Weighted cluster bounds for the extended Hubbard model on the pyrochlore lattice at n = 1

Spin-½ electrons move on an infinite three-dimensional lattice with sites A, B, C and D in each cell. Each cell's bonds, with the far end's cell offset in brackets, are A–B, A–C, A–D, B–C, B–D, C–D, B–A(1,0,0), C–A(0,1,0), D–A(0,0,1), B–D(1,0,−1), B–C(1,−1,0), C–D(0,1,−1). Each site has six bonds.

  H = Σ_bonds [−t T_ij + V q_i q_j] + Σ_sites (U/2) q_i²,

with T_ij = Σ_σ (c†_iσ c_jσ + h.c.) and q_i = n_i − 1. Here t = 1, V = 1.5 and U = 1. There is n = 1 electron per site, and e is the ground-state energy per site. How well do clusters of 2 to 9 sites bound e from below?

Bounds are rounded outwards (lower ones down, upper ones up), and levels are rounded down unless marked “about”. Unless stated otherwise, gaps and percentages come from the printed numbers.

Single bonds. Sharing each site's terms equally among its bonds writes H as a sum of two-site operators h.
  12 per cell: h = −T_12 + 1.5 q_1 q_2 + (1/12)(q_1² + q_2²). Its covalent and even ionic singlets form [[0, −2], [−2, −4/3]]. With N = 0 to 4 electrons the lowest levels are 5/3, −11/12, −2/3 − (2/3)√10 ≥ −2.7749, −11/12 and 5/3.
A bond holds N = 2 on average, and that level lies on the levels' lower convex hull, so e ≥ 3 × [−2.7749] = −8.3247.

Upper bounds come from trial states. Uncorrelated sites, filled at random so as to minimize just the on-site terms, have energy 0. A Hartree–Fock state with no appreciable local spins and about equal densities on all sites gives e ≤ −1.9966. Separate rods holding 17/24 of the bonds, in matrix-product states of bond dimension 50, give e ≤ −1.6602. A gap is the distance from a lower bound to −1.9966, relative to the energy 1.9966 gained over the uncorrelated sites.

Anderson's clusters. Averaging a ground state over the lattice's symmetries keeps its energy and gives equivalent terms equal means. All sites are equivalent. So if a cluster operator h has the same total coefficient, for each type of term, as one cell of H − μ Σ q_i, then 4e = ⟨h⟩, which is at least the lowest level λ of h over all sectors of particle number and Sᶻ. Each bound has its own best μ, and a cluster's means refer to a mixture of the lowest states of h with the right density. The table gives the lower bound on e when each total is shared equally, and when the shares are optimized. Sites are named by position, so B100 is site B of cell (1,0,0).
row | sites | shape | bonds | largest sector | equal weights | optimized | gap | seconds
(a) | A000 B000 C000 | triangle | 3 | 9 | −3.8463 | −3.8463 | 93% | 0.1
(b) | A000 B000 C000 D000 | complete graph | 6 | 36 | −2.7656 | −2.7656 | 39% | <0.1
(c) | A000 B000 C000 D000 A001 | four triangles, one dangling site | 7 | 100 | −3.1100 | −2.6765 | 34% | 0.2
(d) | A001 B001 C001 D001 D010 A011 | five triangles | 9 | 400 | −2.9521 | −2.6168 | 31% | 0.6
(e) | A011 B011 C011 D011 C101 D110 A111 | eight triangles | 12 | 1225 | −2.5792 | −2.4568 | 23% | 1
(f) | A011 B011 C011 D011 A012 C101 D110 A111 | eight triangles, one dangling site | 13 | 4900 | −2.8180 | −2.4513 | 23% | 7
(g) | A011 B011 C011 D011 D020 A021 C101 D110 A111 | nine triangles | 15 | 15876 | −2.7305 | −2.4368 | 22% | 40
With equal weights (c), (d), (f) and (g) each lose to some smaller cluster. Optimized, (e) with 7 sites beats every equal-weight row.

Number the sites as listed, from 1. Row (c) has bonds 12 13 14 23 24 34 45. Its optimized weights, at μ = 1.02, round to
  h = −4.56(T_12 + T_13 + T_23)/3 − 6.3(T_14 + T_24 + T_34)/3 − 1.14 T_45 + 4.67(q_1² + q_2² + q_3²)/3 − 2.69 q_4² + 0.02 q_5² + 9.79(q_1 q_2 + q_1 q_3 + q_2 q_3)/3 + 8.52(q_1 q_4 + q_2 q_4 + q_3 q_4)/3 − 0.31 q_4 q_5 − 2.88(q_1 + q_2 + q_3)/3 − 1.24 q_4 + 0.04 q_5.
With 0, 1, 2, … electrons the lowest levels are about 24.08, 7.76, −5.71, −9.77, −10.703, −10.709, −10.710, −8.84, −3.88, 4.44, 15.92. The proved minimum gives e ≥ −10.7096/4 = −2.6774. A separate certificate, not shown, has less rounded coefficients, and its own minimum over all particle numbers gives −2.6765.

Row (d) has bonds 12 13 14 23 24 34 35 36 56. Its optimized weights, at μ = 0.98, round to
  h = −4.3(T_12 + T_14 + T_24)/3 − 5.85(T_13 + T_23 + T_34)/3 − 1.78(T_35 + T_36)/2 − 0.07 T_56 + 3.76(q_1² + q_2² + q_4²)/3 − 1.61 q_3² − 0.15(q_5² + q_6²)/2 + 8.67(q_1 q_2 + q_1 q_4 + q_2 q_4)/3 + 8.31(q_1 q_3 + q_2 q_3 + q_3 q_4)/3 + 0.7(q_3 q_5 + q_3 q_6)/2 + 0.32 q_5 q_6 − 2.39(q_1 + q_2 + q_4)/3 − 1.24 q_3 − 0.29(q_5 + q_6)/2.
The levels are about 23.92, 8.69, −4.28, −7.85, −10.464, −10.453, −10.470, −10.471, −10.480, −8.01, −3.03, 5.64, 16.08. The proved minimum gives e ≥ −10.4802/4 ≥ −2.6201. A separate certificate with less rounded coefficients gives −2.6168.

Row (f) has bonds 12 13 14 23 24 26 27 28 34 45 67 68 78. In its certificate, at μ = 0.96, h is the sum over rows of the coefficient times the average of the operators.
operators | equal share | mean at equal shares (uncertified) | optimized coefficient, rounded
T_ij, total −12:
  T_12, T_23 | 2/13 | 0.21 | −2.54
  T_13 | 1/13 | 1.70 | −0.7
  T_14, T_34 | 2/13 | 0.60 | −1.46
  T_24 | 1/13 | 0.40 | −1.31
  T_26, T_27, T_28 | 3/13 | 0.34 | −3.79
  T_45 | 1/13 | 1.36 | −0.11
  T_67, T_68, T_78 | 3/13 | 0.95 | −2.09
q_i², total 2:
  q_1², q_3² | 1/4 | 0.61 | 0.86
  q_2² | 1/8 | 0.84 | −0.43
  q_4² | 1/8 | 0.67 | 0.33
  q_5² | 1/8 | 0.74 | 0
  q_6², q_7², q_8² | 3/8 | 0.72 | 1.24
q_i q_j, total 18:
  q_1 q_2, q_2 q_3 | 2/13 | −0.06 | 3.7
  q_1 q_3 | 1/13 | −0.48 | 1.26
  q_1 q_4, q_3 q_4 | 2/13 | −0.04 | 2.6
  q_2 q_4 | 1/13 | −0.44 | 1.9
  q_2 q_6, q_2 q_7, q_2 q_8 | 3/13 | −0.27 | 5.13
  q_4 q_5 | 1/13 | −0.61 | −0.01
  q_6 q_7, q_6 q_8, q_7 q_8 | 3/13 | −0.21 | 3.42
q_i, total −3.84:
  q_1, q_3 | 1/4 | −0.11 | −0.87
  q_2 | 1/8 | 0.43 | −1.4
  q_4 | 1/8 | −0.26 | −0.44
  q_5 | 1/8 | 0.44 | −0.01
  q_6, q_7, q_8 | 3/8 | −0.13 | −1.12
The levels are about 23.84, 10.69, −2.64, −5.95, −8.92, −9.75, −9.812, −9.810, −9.806, −9.802, −9.803, −8.82, −7.88, −6.23, −4.54, 5.95, 16.16. The proved minimum gives e ≥ −9.8118/4 ≥ −2.4530. A separate certificate with less rounded coefficients gives −2.4513. Equal weights let ⟨T_13⟩ exceed ⟨T_12⟩ by 1.49, and the optimum brings both to about 0.65.

Reweighting (f) gains 0.3667, or 45% of its gap at equal weights. By the unrounded bounds of separate runs, reweighting only q_i q_j gives 47% of that gain, only T_ij gives 41%, only q_i gives 14% and only q_i² gives 10%. Reweighting all but q_i q_j gives 73%, all but T_ij gives 67%, all but q_i gives 86% and all but q_i² gives 92%.

The gap 0.4547 of (f) splits among the terms of H by the difference of their uncertified means:
term | coefficient per site | mean in the bound | in the best trial state | part of the gap
T_ij | −3 | 0.6473 | 0.6658 | −0.056
q_i² | 0.5 | 0.6647 | 0.5000 | −0.082
q_i q_j | 4.5 | −0.1871 | −0.0554 | 0.593

Result: −2.4368 ≤ e ≤ −1.9966, a gap of 22%. The lower bound comes from row (g), by a separate certificate that is not shown.